Random springs in a harmonic triangular tube: the zero-point energy

Atoms of mass 1 on the infinite triangular tube (three legs, joined by a triangle of rungs at every step) have one displacement x each. A site has 2 leg bonds and 2 rung bonds. A bond costs ½K(x_i − x_j)², with K = 1 (leg) and 2 (rung), and each site has a tether 2x². Independently, with probability 1/5, each leg bond has its stiffness multiplied by 1/4.
Bound the quantum ground-state energy per atom, e, with ħ = 1.

Bounds and ranges, including those in percent, are rounded outwards (lower ends down, upper ends up). Gaps and other percentages come from the printed bounds.

Let ξ = 1 or 1/4 be the factor on a leg bond's stiffness, so that ξ_k = ⟨ξᵏ⟩ = 0.85, 13/16, 0.803125, 205/256. With D the force-constant matrix in mass-weighted coordinates, e = ½ tr √D per atom. This is 1.558018 to 1.558019 if every ξ = 1, and 1.433250 to 1.433251 if every ξ = 1/4. It is jointly concave in the ξ's and, as a trace norm, jointly convex in their square roots. By Jensen's inequality, the uniform crystal with ξ = 0.85 gives e ≤ 1.53432, and that with ξ = 0.81 = ⟨√ξ⟩² gives e ≥ 1.52789. Raising one ξ lowers D^(−1/2), and with it the slope of e in any other, so e is also concave in the probability. Two pure domains thus give e ≥ 4/5 × 1.558018 + 1/5 × 1.433250 ≥ 1.53306.

At most μ₀ = 1 mode per atom can have ω > 0. The moments μ_k = tr Dᵏ per atom are sums over closed walks on the springs. Staying on one has the weight K(1/m_i + 1/m_j), and stepping to another at the same atom ±K/m (a tether is a spring with one end fixed). Using one leg bond j times brings a factor ξ_j:
μ₁ = 8 + 2ξ₁ = 9.7
μ₂ = 72 + 32ξ₁ + 4ξ₂ + 2ξ₁² = 103.895
μ₃ = 688 + 432ξ₁ + 96ξ₂ + 48ξ₁² + 8ξ₃ + 12ξ₁ξ₂ = 1182.5925
μ₄ = 6752 + 5504ξ₁ + 1664ξ₂ + 928ξ₁² + 256ξ₃ + 384ξ₁ξ₂ + 16ξ₄ + 32ξ₁ξ₃ + 18ξ₂² + 4ξ₁²ξ₂ = 13972.5684375

Now 2e sums ω over the modes, and μ_k sums ω²ᵏ. By Hölder's inequality, e ≤ ½√(μ₀μ₁) ≤ 1.5573 and e ≥ ½√(μ₁³/μ₂) ≥ 1.4819. Polynomials that are nonnegative for ω ≥ 0 and have no odd power beyond ω, summed over the modes, do better:
(ω − 3)⁴(ω² + 12ω + 45) = ω⁶ − 45ω⁴ + 1215ω² − 3888ω + 3645 ≥ 0, so 7776e ≤ 3645μ₀ + 1215μ₁ − 45μ₂ + μ₃, or e ≤ 1.5353.
ω(ω − 3)⁴(ω³ + 12ω² + 52.2ω + 86.4) = ω⁸ − 37.8ω⁶ + 567ω⁴ − 5103ω² + 6998.4ω ≥ 0, so 13996.8e ≥ 5103μ₁ − 567μ₂ + 37.8μ₃ − μ₄, or e ≥ 1.5232.

Such polynomials with n double roots need the moments up to μ_2n, and the best roots are Gauss nodes. The moments are exact, from an expansion in the fluctuations of ξ with the listed number of terms.
n | μ_2n/μ_(2n−1) | terms | e ≥ | e ≤ | gap/upper bound | seconds from n − 1 to n
2 | 11.8 | 46 | 1.5291 | 1.5343 | 0.34% | 0.002
3 | 12.3 | 190 | 1.53319 | 1.53357 | 0.025% | 0.002
4 | 12.6 | 726 | 1.533502 | 1.533531 | 0.0019% | 0.003
5 | 12.8 | 2614 | 1.533526 | 1.533530 | 0.00026% | 0.009
In all, 1.533526 ≤ e ≤ 1.533530.

The random mixture lies 0.030% to 0.031% above two pure domains. At other probabilities, with n = 10:
probability | μ₁ | μ₂ | e ≥ | e ≤ | excess over domains
0.1 | 9.85 | 106.93625 | 1.545801 | 1.545802 | 0.016% to 0.017%
0.25 | 9.625 | 102.38 | 1.527371 | 1.527372 | 0.035% to 0.036%
0.5 | 9.25 | 94.90625 | 1.496366 | 1.496367 | 0.048% to 0.050%
0.75 | 8.875 | 87.570 | 1.464996 | 1.464997 | 0.037% to 0.038%
0.9 | 8.65 | 83.23625 | 1.445994 | 1.445995 | 0.018% to 0.019%